Order of two Bloch levels at S in a rectangular lattice with plane group p2mm

A particle in the infinite continuum has H = −∇² + V, with

V = −0.2 C₁ − 0.1 C₂ − 0.1 C₃
C₁ = cos y
C₂ = cos x cos y
C₃ = cos 2y

The coordinates are the phases bᵢ·r of the cell's reciprocal basis, so ∇² = ∂x² + 0.75∂y², with energies in units of ħ²b₁²/2m. Reciprocal vectors G = (h, j) have integer entries, and |G|² = h² + 0.75j².

At Bloch vector k = (1/2, 1/2), sector A is even under (x, y) → (x, −y), and odd under (−x, y). Sector B is even under (−x, y), and odd under (−x, −y). Bound their lowest levels, E_A and E_B, and Δ = E_B − E_A.

Bounds are rounded outwards (lower ones down, upper ones up). Percentages and bounds on Δ come from the printed numbers.

Term by term, V ≥ v = −(0.2×1 + 0.1×1 + 0.1×1) = −0.4.

Sector A has symmetrized waves of kinetic energy 0.4375, 1.9375, 2.4375, …, of which seven are needed.

function | kinetic energy t | mean square
f₁ = sin(x/2) cos(y/2) | 0.4375 | 1/4
f₂ = sin(x/2) cos(3y/2) | 1.9375 | 1/4
f₃ = sin(3x/2) cos(y/2) | 2.4375 | 1/4
f₄ = sin(3x/2) cos(3y/2) | 3.9375 | 1/4
f₅ = sin(x/2) cos(5y/2) | 4.9375 | 1/4
f₆ = sin(3x/2) cos(5y/2) | 6.9375 | 1/4
f₇ = sin(x/2) cos(7y/2) | 9.4375 | 1/4

C₁f₁ = (1/2) f₁ + (1/2) f₂
C₂f₁ = −(1/4) f₁ − (1/4) f₂ + (1/4) f₃ + (1/4) f₄
C₃f₁ = (1/2) f₂ + (1/2) f₅
Vf₁ = −0.075 f₁ − 0.125 f₂ − 0.025 f₃ − 0.025 f₄ − 0.05 f₅
C₁f₂ = (1/2) f₁ + (1/2) f₅
C₂f₂ = −(1/4) f₁ + (1/4) f₃ − (1/4) f₅ + (1/4) f₆
C₃f₂ = (1/2) f₁ + (1/2) f₇
Vf₂ = −0.125 f₁ − 0.025 f₃ − 0.075 f₅ − 0.025 f₆ − 0.05 f₇

So f₁ has energy θ = 0.4375 − 0.075 = 0.3625, and squared couplings (after normalization) w₂ = 0.125² = 0.015625, w₃ = 0.025² = 0.000625, w₄ = 0.025² = 0.000625 and w₅ = 0.05² = 0.0025. Orthogonal to f₁ and f₂, H ≥ t + v ≥ 2.4375 − 0.4 = 2.0375. So E = 0.3512 is a lower bound if the Schur complement of H − E on f₁ and f₂ is nonnegative. Each other function lowers that by at most the product of its couplings over t + v − E, which leaves 1/4 × [[a, b], [b, c]], with
a = 0.0113 − 0.000625/1.6863 − 0.000625/3.1863 − 0.0025/4.1863 ≥ 0.01013
c = 1.5863 − 0.000625/1.6863 − 0.005625/4.1863 − 0.000625/6.1863 − 0.0025/8.6863 ≥ 1.58419
|b| = |−0.125 − 0.000625/1.6863 − 0.00375/4.1863| ≤ 0.12627
As a > 0 and ac ≥ b², E_A ≥ 0.3512. From above, f₁ + u f₂ has energy (0.3625 − 0.25 u + 1.9375 u²)/(1 + u²), and u = 0.079 gives E_A ≤ 0.3527.

Sector B starts at t = 0.4375, 1.9375, 2.4375, …, of which seven are needed.

function | t | mean square
g₁ = cos(x/2) sin(y/2) | 0.4375 | 1/4
g₂ = cos(x/2) sin(3y/2) | 1.9375 | 1/4
g₃ = cos(3x/2) sin(y/2) | 2.4375 | 1/4
g₄ = cos(3x/2) sin(3y/2) | 3.9375 | 1/4
g₅ = cos(x/2) sin(5y/2) | 4.9375 | 1/4
g₆ = cos(3x/2) sin(5y/2) | 6.9375 | 1/4
g₇ = cos(x/2) sin(7y/2) | 9.4375 | 1/4

C₁g₁ = −(1/2) g₁ + (1/2) g₂
C₂g₁ = −(1/4) g₁ + (1/4) g₂ − (1/4) g₃ + (1/4) g₄
C₃g₁ = −(1/2) g₂ + (1/2) g₅
Vg₁ = 0.125 g₁ − 0.075 g₂ + 0.025 g₃ − 0.025 g₄ − 0.05 g₅
C₁g₂ = (1/2) g₁ + (1/2) g₅
C₂g₂ = (1/4) g₁ + (1/4) g₃ + (1/4) g₅ + (1/4) g₆
C₃g₂ = −(1/2) g₁ + (1/2) g₇
Vg₂ = −0.075 g₁ − 0.025 g₃ − 0.125 g₅ − 0.025 g₆ − 0.05 g₇

Here θ = 0.4375 + 0.125 = 0.5625, and w₂ = 0.075² = 0.005625, w₃ = 0.025² = 0.000625, w₄ = 0.025² = 0.000625 and w₅ = 0.05² = 0.0025. Keeping g₁ and g₂, with E = 0.557 below 2.4375 − 0.4:
a = 0.0055 − 0.000625/1.4805 − 0.000625/2.9805 − 0.0025/3.9805 ≥ 0.00424
c = 1.3805 − 0.000625/1.4805 − 0.015625/3.9805 − 0.000625/5.9805 − 0.0025/8.4805 ≥ 1.37575
|b| = |−0.075 + 0.000625/1.4805 − 0.00625/3.9805| ≤ 0.07615
As a > 0 and ac ≥ b², E_B ≥ 0.557. From above, g₁ + u g₂ has energy (0.5625 − 0.15 u + 1.9375 u²)/(1 + u²), and u = 0.054 gives E_B ≤ 0.5585.

So far 0.2043 ≤ Δ ≤ 0.2073, which already puts A lower. Now let P project on a sector's n functions of least kinetic energy, listed above or not. Ritz's upper bound ignores the rest. Schur's lower bound keeps the couplings to them, but lowers V to −0.4 among them. Aronszajn's lowers W = V + 0.4 ≥ 0 to WP(PWP)⁻¹PW, and also bounds the second level, which Temple's inequality needs.

sector | n | Ritz (upper) | Schur | Aronszajn | Temple | (upper − best lower)/splitting | time
A | 1 | 0.363 | 0.348 | 0.348 | 0.346 | 7.3% | 4 ms
A | 3 | 0.35228 | 0.35130 | 0.35131 | 0.34985 | 0.47% | 4 ms
A | 7 | 0.3513890 | 0.3513861 | 0.3513861 | 0.3513732 | 0.0014% | 4 ms
B | 1 | 0.5625 | 0.5555 | 0.5556 | 0.5530 | 3.4% | 3 ms
B | 3 | 0.55814 | 0.55712 | 0.55714 | 0.55536 | 0.49% | 3 ms
B | 7 | 0.5572235 | 0.5572211 | 0.5572211 | 0.5572087 | 0.0012% | 3 ms

Hence 0.2058321 ≤ Δ ≤ 0.2058374, and A is lower. Among all the levels at this k (uncertified), E_A is band 2 and E_B is band 4.

First-order perturbation theory gives Δ = 0.2. Second order gives 0.3625 − 0.015625/1.5 − 0.000625/2 − 0.000625/3.5 − 0.0025/4.5 ≈ 0.35104 for A, which is provably too low, by about 0.17% of |Δ|. For B it gives 0.5625 − 0.005625/1.5 − 0.000625/2 − 0.000625/3.5 − 0.0025/4.5 ≈ 0.55770, which is provably too high, by about 0.23% of |Δ|.

Against E_A ≈ 0.3513862 (from a more precise calculation), at n = 3 the Ritz value, 0.3522769, is 0.0008907 too high and the Schur bound, 0.3513019, is 0.0000843 too low. The omitted part of the state has mean kinetic energy 4.7 and mean potential −0.03 (uncertified), where the bound assumes −0.4. Giving every omitted function the least of their kinetic energies, 3.9375, makes the Schur bound 0.3510643, which multiplies its error by 3.8.